Relaxation rate of a facilitated spin chain

In equilibrium the sites of an infinite chain independently hold 0 or 1, with probabilities 1/3 and 2/3. Site i is redrawn at rate 1 if at least one of the sets {i − 2}, {i + 2} and {i − 1, i + 1} holds only 1's, and is frozen otherwise. Bound the generator's gap Δ.

All bounds are rounded outwards (lower ones down, upper ones up). The percentage width comes from the printed bounds, as does the percentage after “at least”, which is rounded down.

Minus the generator is H = Σhᵢ, where hᵢ = g(1 − average over site i), and the rate g depends on the context, which is written with a dot for that site. A site with 11 on its right is always mobile, so that string can spread to free any site, and only constants are invariant.

On 2 free sites (in parentheses) between fixed ones, the nonzero blocks of H are
00(00,01)01 (and 3 more with this spectrum): [[2,−2], [−1,1]]/3, eigenvalues 0, 1
00(00,01,10,11)10 (and 3 more with this spectrum): [[2,0,−2,0], [0,2,0,−2], [−1,0,3,−2], [0,−1,−1,2]]/3, characteristic polynomial x(x − 1)(3x² − 6x + 2), eigenvalues 0, (3 − √3)/3, 1, (3 + √3)/3
00(00,01,10,11)11 (and 8 more with this spectrum): [[4,−2,−2,0], [−1,3,0,−2], [−1,0,3,−2], [0,−1,−1,2]]/3, eigenvalues 0, 1 (×2), 2

On 3 free sites, the slowest blocks of H are
00(000,001,010,011,100,101,110,111)01 (and 1 more with this spectrum): [[2,−2,0,0,0,0,0,0], [−1,3,0,0,0,−2,0,0], [0,0,2,−2,0,0,0,0], [0,0,−1,3,0,0,0,−2], [0,0,0,0,2,−2,0,0], [0,−1,0,0,−1,4,0,−2], [0,0,0,0,0,0,2,−2], [0,0,0,−1,0,−1,−1,3]]/3, characteristic polynomial x(x − 1)(3x² − 6x + 2)(27x⁴ − 108x³ + 135x² − 60x + 8), eigenvalues 0, 0.238, (3 − √3)/3, 0.508, 1, …
10(000,001,010,011,100,101,110,111)01: [[4,−2,0,0,−2,0,0,0], [−1,3,0,0,0,−2,0,0], [0,0,4,−2,0,0,−2,0], [0,0,−1,3,0,0,0,−2], [−1,0,0,0,3,−2,0,0], [0,−1,0,0,−1,4,0,−2], [0,0,−1,0,0,0,3,−2], [0,0,0,−1,0,−1,−1,3]]/3, characteristic polynomial x(x − 1)³(x − 2)(9x³ − 36x² + 39x − 8), eigenvalues 0, 0.266, 1 (×3), 1.48, 2, …

Upper bounds. A test function Σₓe^(ikx)uₓ gives Δ ≤ f/S, its Dirichlet form over its variance, per site. Below, [w] is 1 where the string w occurs and 0 elsewhere. For u = [0] at k = 0, f sums probability × rate × |change|² over one direction of each move that contributes: 00(1→0)01 4/243 × 1/3 × 1; 00(1→0)11 8/243 × 1/3 × 1; 10(1→0) 4/27 × 1/3 × 1; 1(1→0)1 8/27 × 1/3 × 1; 01(1→0)01 8/243 × 1/3 × 1; 11(1→0)0 8/81 × 1/3 × 1. S is the Fourier sum of the covariances at all distances, and both come from unrounded values. The best few distinct bounds from each length of string, with k the best multiple of π/2 or π/3 for each u:
u | mean | covariance at distance 0, 1, … | k | S | f | Δ ≤
[0] | 1/3 | 2/9 | 0 | 2/9 | 152/729 | 76/81
[01] | 2/9 | 14/81, −4/81 | π | 22/81 | 8/27 | 12/11
[11] | 4/9 | 20/81, 8/81 | 0 | 4/9 | 352/729 | 88/81
[000] | 1/27 | 26/729, 8/729, 2/729 | 0 | 46/729 | 56/729 | 28/23
[101] | 4/27 | 92/729, −16/729, 8/729 | π | 140/729 | 160/729 | 8/7
[0000] | 1/81 | 80/6561, 26/6561, 8/6561, 2/6561 | 0 | 152/6561 | 64/2187 | 24/19
[00000] | 1/243 | 242/59049, 80/59049, 26/59049, 8/59049, … | 0 | 158/19683 | 64/6561 | 96/79
[000000] | 1/729 | 0.00137, 0.000455, 80/531441, 26/531441, … | 0 | 1444/531441 | 64/19683 | 432/361
Optimizing u on 2, 3, 7, 9 sites (2, 4, 64, 256 parameters, 0.4 s) gives Δ ≤ 0.934, 0.858, 0.692, 0.671 at k = 0.

Lower bounds. Let εₘ be the least nonzero level of m consecutive terms with the worst fixed boundary. Terms more than 2 apart commute, so their products are ≥ 0, and ‖h‖ ≤ 1. Squaring the block and adding its translates, as Knabe did, then gives Δ ≥ (mεₘ − 2²)/(m − 2), which no length below makes positive. More flexibly, a semidefinite program makes Σᵢⱼhᵢhⱼ/(m − |i − j|) − γΣhᵢ/m + Y⊗1 − 1⊗Y ≥ 0 on the block, where Y acts on the excited states of m − 1 terms, within each class of strings that they connect. Over all translates Y cancels and only distant products are missing, so H² ≥ γH and Δ ≥ γ.
m | largest matrix | εₘ ≥ | that boundary | unknowns in Y | γ | seconds
3 | 8 | 0.2378 | 00…01 | 82 | fails (≈ −0.17) | 0.05
4 | 16 | 0.1828 | 00…01 | 435 | 0.220 | 0.2
5 | 32 | 0.2218 | 00…00 | 1905 | 0.288 | 2
6 | 64 | 0.2442 | 00…01 | 7905 | 0.301 | 64
7 | 128 | 0.2620 | 00…01 | – | not run | 0.1
8 | 256 | 0.2575 | 00…01 | – | not run | 0.5

What mattered at m = 5. Each version of that inequality is limited by a worst block state (uncertified), whose products at distance 0, 1, … add up to about the best γ, in units of its energy. With Y = 0 it has 21, 2, 54, 2, 21% of its energy on successive terms (averaged over degenerate states), whereas Y forces equal shares.
version | % of its energy in the leading contexts | products by distance | γ
Y = 0 | 00·01: 41, 10·00: 41, 01·10: 5, 00·11: 3, the rest: 10 | 1.000, −0.136, −1.027, 0.070, 0.016 | none
no products beyond distance 2 | 00·01: 30, 10·00: 30, 01·10: 24, 00·11: 4, the rest: 12 | 1.0000, −0.3511, −0.6095 | 0.0393
full | 00·01: 33, 10·00: 33, 01·10: 9, 00·11: 8, the rest: 17 | 1.000, −0.075, −0.790, 0.127, 0.027 | 0.288

So 0.301 ≤ Δ ≤ 0.671, a width of 55% of the upper bound. The level ε₈ ≤ 0.2576, with 10, 6, 25, 9, 9, 25, 6, 10% of its energy on successive terms (averaged over its degenerate states), lies at least 14% below Δ: the ends put it inside the bulk gap.